Is the CCSD density matrix that of any state? HNCHCHO with its H1–N–C1–C2 dihedral at 90°, (8e, 8o)

The model geometry is planar Cs, with these bond lengths in Å: C1–N 1.26; C1–C2 1.49; C2–O 1.20; N–H1 1.02; C1–H2 1.09; C2–H3 1.11. Angles: N–C1–C2 126°, O–C2–C1 125°, H2–C1–C2 116°, H3–C2–C1 113°, H1–N–C1 115°. Dihedrals: N–C1–C2–O 180°, H1–N–C1–C2 0°. From there the two halves turn rigidly about C1–N, until the dihedral H1–N–C1–C2 is 90°. H is the Coulomb Hamiltonian of 8 electrons in the 8 natural orbitals of a singlet CASSCF/cc-pVDZ solution, with 11 inner orbitals kept full. This finite model is defined by its integrals in double precision, and its lower bounds say nothing about the continuum.

Orbitals (main atomic weights):
1: σ(C1–N); N 2p 45%, C1 2p 31%
2: σ(C2–H3); H3 1s 45%, C2 2p 37%
3: π(C–N, C–C, C–O); O 2p 27%, C2 2p 26%, C1 2p 22%
4: π(C1–N, C2–O); O 2p 35%, N 2p 31%, C1 2p 13%
5: mixed; C1 2p 26%, C2 2p 25%, O 2p 24%
6: π*(C–N, C–C, C–O); C2 2p 35%, C1 2p 34%
7: σ*(C2–H3); H3 1s 52%, C2 2p 23%
8: σ*(C1–N); N 2p 31%, C1 2p 29%, C1 2s 23%

The determinant Φ with occupations |22220000⟩ lies at −206.6796 hartree. E is H's lowest singlet eigenvalue, in millihartree (mEh) from there, and −E will be called the correlation energy. Which positivity conditions do the CCSD moments break, and does that take the CCSD energy below E?

Energy bounds are rounded outwards (lower ones down, upper ones up), and the Hartree–Fock, MP2, CCSD and CCSD(T) energies towards E. The bounds' gaps, and the percentages that follow, come from the printed numbers.

⟨H⟩ is linear in the one- and two-electron density matrices (the moments), so its minimum under conditions that every state obeys is a lower bound, here certified in interval arithmetic. The minimizing moments are called the optimum. With annihilators a, occupations n = a†a and their total N, ⟨B†B⟩ ≥ 0 for any linear combination B of monomials aa (D), a†a† (Q) or a†a (G). For aaa (T1) or a†aa (T2), the three-electron terms cancel in ⟨B†B + BB†⟩ ≥ 0. The moments are spin-invariant, and obey the sum rules ⟨X(N − 8)⟩ = ⟨XS_z⟩ = 0 for X = 1 or a†a.

Full CI (1,764 singlet functions) gives a state Ψ with the leading weights |22220000⟩ 0.900, |22111100⟩ 0.033, |22202000⟩ 0.023, |22022000⟩ 0.010, |20220020⟩ 0.0079, |22020200⟩ 0.0046. Ψ proves E ≤ −120.512 and is numerically exact, so a lower bound's gap to that is its own slack. MP2, CCSD (iterated from the CISD amplitudes) and CCSD(T) are floating-point values for the same H, on the restricted Hartree–Fock solution that Φ relaxes to. Its HOMO–LUMO gap is 0.59 hartree. In mEh from Φ, it lies at −0.962, MP2 at −83.379, CCSD at −119.721 and CCSD(T) at −120.211.

The CCSD moments are symmetrized matrix elements between its left (Λ) and right states. They obey the sum rules and give its energy, but since the two states differ, squares need not be positive. Like the optima, they are uncertified. In this selection, n with no arrow counts both spins, and S is an orbital's spin.
rounded mean of | Ψ | CCSD | DQG+T1+T2 | DQG
n₁ | 1.984 | 1.985 | 1.984 | 1.982
n₂ | 1.980 | 1.981 | 1.980 | 1.978
n₃ | 1.927 | 1.928 | 1.927 | 1.926
n₄ | 1.902 | 1.904 | 1.901 | 1.891
n₅ | 0.111 | 0.108 | 0.111 | 0.122
n₆ | 0.060 | 0.059 | 0.060 | 0.062
n₇ | 0.019 | 0.019 | 0.019 | 0.021
n₈ | 0.016 | 0.015 | 0.016 | 0.017
a†₅↑a†₅↓a₄↓a₄↑ | −0.149 | −0.147 | −0.149 | −0.170
a†₅↑a†₅↓a₃↓a₃↑ | −0.102 | −0.101 | −0.101 | −0.101
a†₇↑a†₇↓a₂↓a₂↑ | −0.093 | −0.093 | −0.093 | −0.097
S₃·S₄ | −0.025 | −0.026 | −0.025 | −0.021
S₁·S₈ | −0.005 | −0.005 | −0.005 | −0.006

An eigenvalue is the least value of a condition's mean square over B with coefficients of norm 1. For the CCSD moments:
condition | eigenvalue | its operator B
D | −0.00024 | 0.99 a₆↓a₆↑ + …
Q | −0.00012 | 0.98 a†₃↑a†₃↓ − 0.11 a†₂↑a†₂↓ + …
G | −0.00022 | 0.63 a†₄↑a₆↑ − 0.63 a†₄↓a₆↓ + 0.26 a†₃↑a₅↑ − 0.26 a†₃↓a₅↓ − 0.15 a†₂↑a₇↑ + …
T1 | above −10⁻⁵ | –
T2 | −0.00080 | 0.40 n₆↓a₅↑ + 0.36 n₅↓a₅↑ + 0.26 a†₃↑a₆↑a₄↑ + 0.25 a†₃↓a₆↑a₄↓ + 0.25 n₆↑a₅↑ + …

CCSD violates D, for example on orbitals 3 [π(C–N, C–C, C–O)], 4 [π(C1–N, C2–O)] and 6 [π*(C–N, C–C, C–O)]. Take B₁ = a₃↓a₃↑, B₂ = a₄↓a₄↑ and B₃ = a₆↓a₆↑.
rounded mean of | Ψ | CCSD
B₁†B₁ = n₃↑n₃↓ | 0.94436 | 0.94453
B₂†B₂ = n₄↑n₄↓ | 0.93129 | 0.93223
B₃†B₃ = n₆↑n₆↓ | 0.01092 | 0.01015
B₁†B₂ = a†₃↑a†₃↓a₄↓a₄↑ | 0.02048 | 0.02088
B₁†B₃ = a†₃↑a†₃↓a₆↓a₆↑ | −0.07103 | −0.07254
B₂†B₃ = a†₄↑a†₄↓a₆↓a₆↑ | −0.06889 | −0.06767
For B = B₁ + B₂ + 13B₃, the last column gives ⟨B†B⟩ = 0.94453 + 0.93223 + 169×0.01015 + 2×0.02088 − 26×0.07254 − 26×0.06767 = −0.01159, against 0.12417 in Ψ.

CCSD violates Q, for example on orbitals 3 [π(C–N, C–C, C–O)], 4 [π(C1–N, C2–O)], 5 [mixed] and 6 [π*(C–N, C–C, C–O)]. Take B₁ = a†₅↑a†₆↑ and B₂ = a†₃↑a†₄↑.
rounded mean of | Ψ | CCSD
B₁†B₁ = (1−n₅↑)(1−n₆↑) = 1 − n₅↑ − n₆↑ + n₅↑n₆↑ | 0.916084 | 0.916300
B₂†B₂ = (1−n₃↑)(1−n₄↑) = 1 − n₃↑ − n₄↑ + n₃↑n₄↑ | 0.001665 | 0.000142
B₁†B₂ = a₆↑a₅↑a†₃↑a†₄↑ = a†₃↑a†₄↑a₆↑a₅↑ | −0.011641 | −0.011965
In the last column the cross term's size exceeds the Cauchy–Schwarz limit √(0.916300×0.000142) = 0.011407. For B = B₁ + 65B₂, ⟨B†B⟩ = 0.916300 + 4225×0.000142 − 130×0.011965 = −0.039200, against 6.437379 in Ψ.

CCSD violates G, for example on orbitals 3 [π(C–N, C–C, C–O)], 4 [π(C1–N, C2–O)], 5 [mixed] and 6 [π*(C–N, C–C, C–O)]. Take B₁ = a†₆↑a₄↓, B₂ = a†₅↑a₃↓ and B₃ = a†₄↑a₆↓.
rounded mean of | Ψ | CCSD
B₁†B₁ = n₄↓(1−n₆↑) = n₄↓ − n₄↓n₆↑ | 0.93436 | 0.93475
B₂†B₂ = n₃↓(1−n₅↑) = n₃↓ − n₃↓n₅↑ | 0.92790 | 0.92832
B₃†B₃ = (1−n₄↑)n₆↓ = n₆↓ − n₄↑n₆↓ | 0.01358 | 0.01227
B₁†B₂ = a†₄↓a₆↑a†₅↑a₃↓ = −a†₄↓a†₅↑a₆↑a₃↓ | 0.01478 | 0.01500
B₁†B₃ = a†₄↓a₆↑a†₄↑a₆↓ = −a†₄↑a†₄↓a₆↓a₆↑ | 0.06889 | 0.06767
B₂†B₃ = a†₃↓a₅↑a†₄↑a₆↓ = a†₃↓a†₄↑a₆↓a₅↑ | 0.08498 | 0.08410
For B = 3B₁ + 4B₂ − 43B₃, the last column gives ⟨B†B⟩ = 9×0.93475 + 16×0.92832 + 1849×0.01227 + 24×0.01500 − 258×0.06767 − 344×0.08410 = −0.07616, against 1.71304 in Ψ.

The lower bounds L are:
conditions | L | gap over −E | seconds
DQ | −932.528 | 674% | 0.7
DQG | −126.265 | 4.8% | 1.2
DQG+T1 | −121.765 | 1.0% | 2.3
DQG+T1+T2 | −120.613 | 0.084% | 21
Each comes with an identity ⟨H⟩ − L = a sum of squares, which holds for any moments that obey the sum rules. Split by condition, the certificates found give, in mEh:
certificate | moments | D | Q | G | T1 | T2 | rounding | ⟨H⟩ − L
DQ | Ψ | 384.412 | 427.602 | – | – | – | 0.002 | 812.016
DQ | CCSD | 383.847 | 428.960 | – | – | – | 0.000 | 812.807
DQG | Ψ | 0.930 | 0.592 | 4.229 | – | – | 0.002 | 5.753
DQG | CCSD | 0.951 | 0.667 | 4.925 | – | – | 0.001 | 6.544
DQG+T1 | Ψ | 0.102 | 0.018 | 0.721 | 0.410 | – | 0.002 | 1.253
DQG+T1 | CCSD | 0.027 | 0.057 | 1.462 | 0.497 | – | 0.001 | 2.044
DQG+T1+T2 | Ψ | 0.000 | 0.001 | 0.026 | 0.014 | 0.058 | 0.002 | 0.101
DQG+T1+T2 | CCSD | 0.001 | 0.013 | 0.099 | 0.049 | 0.730 | 0.000 | 0.892

CCSD is at least 0.791 mEh above E (about 0.66% of −E), although no state has its moments. CCSD(T) is at least 0.301 mEh above E (about 0.25% of −E). MP2 is at least 37.133 mEh above E (about 31% of −E).